Stark shift of 1-bromopropane at 60 kV/cm

Treat 1-bromopropane (SMILES CCCBr), with the dihedral Br–C–C–C near 180°, as a rigid rotor with principal axes a, b and c, ignoring nuclear spin and any torsion or inversion (whose tunnelling can average away a component of a real dipole). Its calculated dipole (B3LYP/def2-SVPD) is 2.25 D along the a axis and 0.46 D along the b axis. With no angular momentum about the field, a state is a function of the field's direction n = (x, y, z) in the frame (a, b, c). In GHz, with its rounded rotational constants, a coupling of 0.5034 per D·kV/cm and L = −i n×∇ on the unit sphere,

H = 25.32 L_x² + 1.606 L_y² + 1.555 L_z² − 68x − 13.9y.

Bound its lowest eigenvalue E, and how well 60 kV/cm orients the dipole. All claims are about this model, not about experiment.

Bounds, including derived ones and any figure marked "at least", are rounded outwards (lower ones down, upper ones up), and the field term's minimum is rounded down. Gaps and percentages come from the printed bounds.

The field term alone gives E ≥ −69.4062. To use the kinetic energy, take Barta's bound E ≥ min Hψ/ψ with ψ = exp(k·n). The linear part of this local energy is (3.161k_x − 68)x + (26.875k_y − 13.9)y, when k_z = 0, and the rest is −25.32(n×k)_x² − 1.606(n×k)_y² − 1.555(n×k)_z². Cancelling the linear part, with k ≈ (21.5, 0.517, 0), proves E ≥ −750, worse than before. The better choice k = (4.2, 0.34, 0) has

Hψ/ψ ≈ −54.7238x − 4.7625y − 0.1798x² + 4.4411xy − 27.4302y² − 31.2568z².

Add 31.257(x² + y² + z² − 1), which is zero, and complete the squares:

31.08(x + 0.07145y − 0.8804)² + 3.668(y − 0.1162)² + 0.000168z² − 55.3972.

Done in exact fractions, this gives E ≥ −55.398.

From above, k = (4.55, 0.36, 0) has |⟨n⟩| = coth 2|k| − 1/(2|k|) = 0.8904523, with |k| = 4.564220, and energy (0.8904523/4.564220)(1.5805·4.55² + 13.4375·0.36² − 68·4.55 − 13.9·0.36). Hence E ≤ −54.615.

For a convergent ladder, keep the spherical harmonics up to J, and within the rest replace the field term by its minimum, about −69.4062. That lowers H and leaves only shell J + 1 coupled; higher shells lie above 1.555(J + 2)(J + 3) − 69.4062. At J = 0 the coupled levels solve E = −68²/[3(−66.25 − E)] − 13.9²/[3(−42.53 − E)], the rest of shell 1 lies at −42.48, and the bound is the least of all these.

J | lower | Ritz (upper) | gap/|E| | time
0 | −85 | 0 | 156% | 4 ms
1 | −80 | −38 | 77% | 4 ms
2 | −72 | −49 | 42% | 6 ms
3 | −61.5 | −53.4 | 15% | 5 ms
4 | −55.32 | −54.41 | 1.7% | 7 ms
5 | −54.667 | −54.603 | 0.12% | 8 ms
6 | −54.6307 | −54.6269 | 0.0070% | 10 ms
7 | −54.62891 | −54.62873 | 0.00033% | 20 ms
8 | −54.628840 | −54.628833 | 1.3×10⁻⁵% | 20 ms

So the exponentials miss E by 1.4% from below and 0.025% from above, and the ladder passes them at J = 4 and J = 6. Second-order perturbation theory, −(68²/3.161 + 13.9²/26.875)/3 = −490, is too low by at least 430. Harmonic libration about the field, with quanta 14.69 and 18.84, gives half their sum less 69.4062, or −52.64, too high by at least 1.9. Taken alone, the dipole along a gives [−54.141, −54.140] and the dipole along b gives [−2.3281, −2.3280]; their sum is too low by at least 1.8.

E is concave in the field, and its slope against the relative field is −√(68² + 13.9²)⟨cos⟩, for the angle between dipole and field. At 59.4 and 60.6 kV/cm it is at least −54.01572 and −55.24236, against at most −54.62883 midway. So (−54.01572 + 54.62883)/0.01 ≤ √(68² + 13.9²)⟨cos⟩ ≤ (−54.62883 + 55.24236)/0.01, and for 1-bromopropane ⟨cos⟩ lies in [0.88336, 0.88398]. The last Ritz state has ⟨n⟩ = (0.888, 0.071, 0), uncertified, for a dipole along (0.98, 0.2, 0). The next eigenvalue of this H, 3.161 above E without a field, lies in [−28.54457, −28.54380] by the last row's matrices, which is 26.0842 to 26.0851 above it.

Gaps and ratios use the printed bounds unless stated. Intermediate decimals and uncertified values are each rounded from full precision. The comparisons with E use the table's best bounds, which are tighter than the worked exponentials'.